Quantum bond vibrations in a C₁₆H₁₂ skeleton with one six-membered ring and two seven-membered rings

In a Su–Schrieffer–Heeger model without Coulomb terms, 16 π electrons in all, each of spin ½, move on 16 carbon atoms, bonded along 1–2–3–4–5–6–7–8–9–10–11–1, 3–8, 6–16–15–14–13–12–7. The one-electron matrix h has −t on each of the 18 bonds, and each t is the coordinate of its own untruncated oscillator, with the potential (t − 1)²/κ and the quantum ω. In units of an unstrained bond's hopping, κ = 0.5 and ω = 0.1. Enclose the ground energy E, counted from the free oscillators' zero-point energy.

Bounds are rounded outwards (lower ones down, upper ones up), and both terms of a bond's energy are rounded so as to lower it. The tables' gaps come from the printed numbers.

At t = 1, det(x + h) = (x² − x − 1)(x⁶ − x⁵ − 7x⁴ + 5x³ + 12x² − 7x − 2)(x⁸ + 2x⁷ − 7x⁶ − 13x⁵ + 14x⁴ + 24x³ − 7x² − 13x − 2). The occupied Hückel levels are −2.420, −1.959, −1.618, −1.476, −1.347, −1.068, −0.840, 0.181, which before rounding give −21.097. A Lewis structure that doubles 1–11, 2–3, 4–5, 6–16, 7–8, 9–10, 12–13, 14–15, at t = 1.5, gives E ≤ −8·2.5 = −20.

At any geometry the electrons' energy is at least −tr|X|, with X = h − μ, and tr|X| ≤ tr(A + XA⁻¹X)/2 for every matrix A > 0. That is quadratic in the t's, so H lies above a set of softened harmonic oscillators. For μ = 0 and a diagonal A, each atom adds −A/2. A bond gains −ct², with c the mean of 1/A on its two atoms, and its ground energy is −c/(1 − κc) + (ω/2)(√(1 − κc) − 1).
A = 2, as in McClelland's bound, gives E ≥ −16·1 − 18(0.6667 + 0.0067) = −28.1212. Better, take A = 1.9 on the twelve atoms with two bonds and 2.3 on the four atoms with three bonds:
nine bonds of type 2–2: c = 10/19, 1 − κc = 14/19, energy −0.7143 − 0.0071
six bonds of type 2–3: c = 210/437, 1 − κc = 332/437, energy −0.6326 − 0.0065
three bonds of type 3–3: c = 10/23, 1 − κc = 18/23, energy −0.5556 − 0.0058
So E ≥ −(12·1.9 + 4·2.3)/2 − 9·0.7214 − 6·0.6391 − 3·0.5614 = −28.0114.

From above, relaxing the bonds to t = 1 + κp, with p the bond order, moves the levels to −3.08, −2.55, −2.12, −1.93, −1.74, −1.41, −1.09, 0.10, at an elastic cost of 3.293. From the unrounded levels, that determinant gives E ≤ −24.348, and mixing in states with one phonon and one electron–hole pair gives E ≤ −24.401 (30 ms). The unrounded levels' HOMO–LUMO gap goes from 0.034 to 0.296. The tables give upper minus lower bound relative to the upper bound's gain over Hückel, here 3.304. The choice A = |X|, with μ at the Fermi level, makes the inequality exact at one geometry. At the relaxed one its diagonal is 1.70, 1.61, 1.98, 1.67, 1.67, 1.98, 1.96, 1.96, 1.58, 1.70, 1.63, 1.58, 1.70, 1.63, 1.70, 1.61. The first two rows are worked above, and the last bound is a separate certificate with a full matrix A.
A | E ≥ | gap
a number | −28.1212 | 113%
by number of bonds | −28.0114 | 109%
|X| with every t ≈ 1.29 | no bound: the oscillators are unstable | undefined
|X| at the relaxed geometry | no bound: the oscillators are unstable | undefined
optimized (10 ms) | −24.732 | 10%

The optimized A leaves frequencies of 0.37 to 0.88 times ω. Against the determinant it loses 0.384, 20% of that in the potential's minimum and 80% in zero-point energy, while the phonon admixture gains 0.053. Uncertified:
bonds | Hückel p | relaxed t | mean t in the lower bound
1–2, 15–16 | 0.78 | 1.41 | 1.35
1–11, 14–15 | 0.50 | 1.23 | 1.29
2–3, 6–16 | 0.42 | 1.20 | 1.25
3–4, 5–6 | 0.67 | 1.36 | 1.30
3–8, 6–7 | 0.47 | 1.22 | 1.23
4–5 | 0.57 | 1.27 | 1.33
7–8 | 0.45 | 1.21 | 1.26
7–12, 8–9 | 0.64 | 1.35 | 1.27
9–10, 12–13 | 0.56 | 1.26 | 1.33
10–11, 13–14 | 0.73 | 1.39 | 1.31

one change | range of relaxed t | E ≥, relaxed A | E ≥, optimized A | E ≤ | gap
ω = 0.03 | as above | unstable | −24.496 | −24.365 | 4.0%
ω = 0.3 | as above | unstable | −25.251 | −24.487 | 23%
ω = 0.5 | as above | unstable | −25.683 | −24.557 | 33%
ω = 1 | as above | unstable | −26.615 | −24.693 | 53%
κ = 0.1 | 1.04 to 1.08 | −21.957 | −21.880 | −21.755 | 19%
κ = 0.2 | 1.08 to 1.16 | unstable | −22.606 | −22.414 | 15%
κ = 0.3 | 1.12 to 1.24 | unstable | −23.320 | −23.074 | 12%
κ = 1.2 | 1.41 to 2.05 | unstable | −29.692 | −29.141 | 6.8%
κ = 1.5 | 1.48 to 2.34 | unstable | −31.859 | −31.234 | 6.2%